The hyperfine ground state of a trapped electron with 74 nuclei

A spin 1/2, S₁, has H = Σ A S₁·I (model values, MHz) with 6 × ³⁹K (I = 3/2, A = 50), 8 × ¹⁹F (I = 1/2, A = 10), 12 × ¹⁹F (I = 1/2, A = 8), 24 × ¹⁹F (I = 1/2, A = 4) and 24 × ³⁵Cl (I = 3/2, A = 2). Bound the lowest energy E₀.

Bounds are rounded outwards (lower ones down, upper ones up), term by term in the sums for δ. Errors come from the printed bounds.

E₀ is at least the sum of the minima of H's parts, and for spins a ≤ b a dot product lies between −a(b+1) and ab. Nucleus by nucleus, E₀ ≥ −6×50×(1/2)×(3/2 + 1) − 8×10×(1/2)×(1/2 + 1) − 12×8×(1/2)×(1/2 + 1) − 24×4×(1/2)×(1/2 + 1) − 24×2×(1/2)×(3/2 + 1) = −639.

Call the groups' total spins S₂ to S₆. A star of bonds has no sign problem, so by Perron–Frobenius the ground state has each at its largest size, K = 6×3/2 = 9 for S₂, 8×1/2 = 4 for S₃, 12×1/2 = 6 for S₄, 24×1/2 = 12 for S₅ and 24×3/2 = 36 for S₆. Lieb–Mattis gives its total spin, S = |9 + 4 + 6 + 12 + 36 − 1/2| = 133/2. The collinear state gives E₀ ≤ −(1/2)×(50×9 + 10×4 + 8×6 + 4×12 + 2×36) = −329, and group by group E₀ ≥ −50×(1/2)×(9 + 1) − 10×(1/2)×(4 + 1) − 8×(1/2)×(6 + 1) − 4×(1/2)×(12 + 1) − 2×(1/2)×(36 + 1) = −366.

Slice the couplings into nested layers, each with one coupling to a sum of spins S(…):
  40 S₁·S₂ ≥ −40×(1/2)×(9 + 1) = −200
  2 S₁·S(2,3) ≥ −2×(1/2)×(13 + 1) = −14
  4 S₁·S(2,3,4) ≥ −4×(1/2)×(19 + 1) = −40
  2 S₁·S(2,3,4,5) ≥ −2×(1/2)×(31 + 1) = −32
  2 S₁·S(2…6) ≥ −2×(1/2)×(67 + 1) = −68
So E₀ ≥ −354.

For spin 1/2 and A > 0 the ground state has every group up and the central spin down, mixed with single flip-flops. Its energy is −ΣAK/2 − δ, where the secular equation reads δ = Σ A²K/(2ΣAK + 2δ − A). Here 2ΣAK = 1316 and A²K = 50²×9 = 22500, 10²×4 = 400, 8²×6 = 384, 4²×12 = 192, 2²×36 = 144. The right side falls with δ, so upper and lower bounds alternate, starting from half the largest A:
  δ ≤ 25 gives δ ≥ 22500/1316 + 400/1356 + 384/1358 + 192/1362 + 144/1364 ≥ 17.09 + 0.29 + 0.28 + 0.14 + 0.1 = 17.9
  δ ≥ 17.9 gives δ ≤ 22500/1301.8 + 400/1341.8 + 384/1343.8 + 192/1347.8 + 144/1349.8 ≤ 17.29 + 0.3 + 0.29 + 0.15 + 0.11 = 18.14
  δ ≤ 18.14 gives δ ≥ 22500/1302.28 + 400/1342.28 + 384/1344.28 + 192/1348.28 + 144/1350.28 ≥ 17.277 + 0.298 + 0.285 + 0.142 + 0.106 = 18.108
  δ ≥ 18.108 gives δ ≤ 22500/1302.216 + 400/1342.216 + 384/1344.216 + 192/1348.216 + 144/1350.216 ≤ 17.279 + 0.299 + 0.286 + 0.143 + 0.107 = 18.114
So E₀ ≥ −(1316/4 + 18.114) = −347.114, and E₀ ≤ −347.108.

From above, couple spins of sizes a and b to c (a ⊗ b → c), step by step. In a coupled state Sᵢ acts as gᵢS(X) (projection theorem), with g = 1 at first. Joining X to Y adds the energy G times the product S(X)·S(Y), where G = Σ A gᵢgⱼ over the bonds between them:
  Align S(3,4,5,6) to 58: g = 2/29 for spin 4, 3/29 for spin 6, 6/29 for spin 12 and 18/29 for spin 36.
  S₁ with S₂, 1/2 ⊗ 9 → 17/2: product (80.75 − 0.75 − 90)/2 = −5, G = 50, energy −250; g scales by (0.75 − 5)/80.75 = −1/19 and 20/19.
  S(1,2) with S(3,4,5,6), 17/2 ⊗ 58 → 133/2: product (4488.75 − 80.75 − 3422)/2 = 493, G = 10×(−1/19)×(2/29) + 8×(−1/19)×(3/29) + 4×(−1/19)×(6/29) + 2×(−1/19)×(18/29) = −104/551, energy −1768/19.
So E₀ ≤ −250 − 1768/19 = −6518/19, with S = 133/2.

Diagonalizing 6 states certifies −347.1110 ≤ E₀ ≤ −347.1109 MHz. Measured from the upper end, and relative to the 18.1109 that it gains below the collinear state, the errors are 1612% for nuclei, 104% for groups, 38% for layers, 0.017% for δ's lower bound on E₀ and 22% for the coupled state. At total Sᶻ = 133/2, ⟨Sᶻ⟩ ≈ −0.473 for S₁, 8.974 for S₂, 4.000 for S₃, 6.000 for S₄, 12.000 for S₅ and 36.000 for S₆, which add up to it apart from rounding.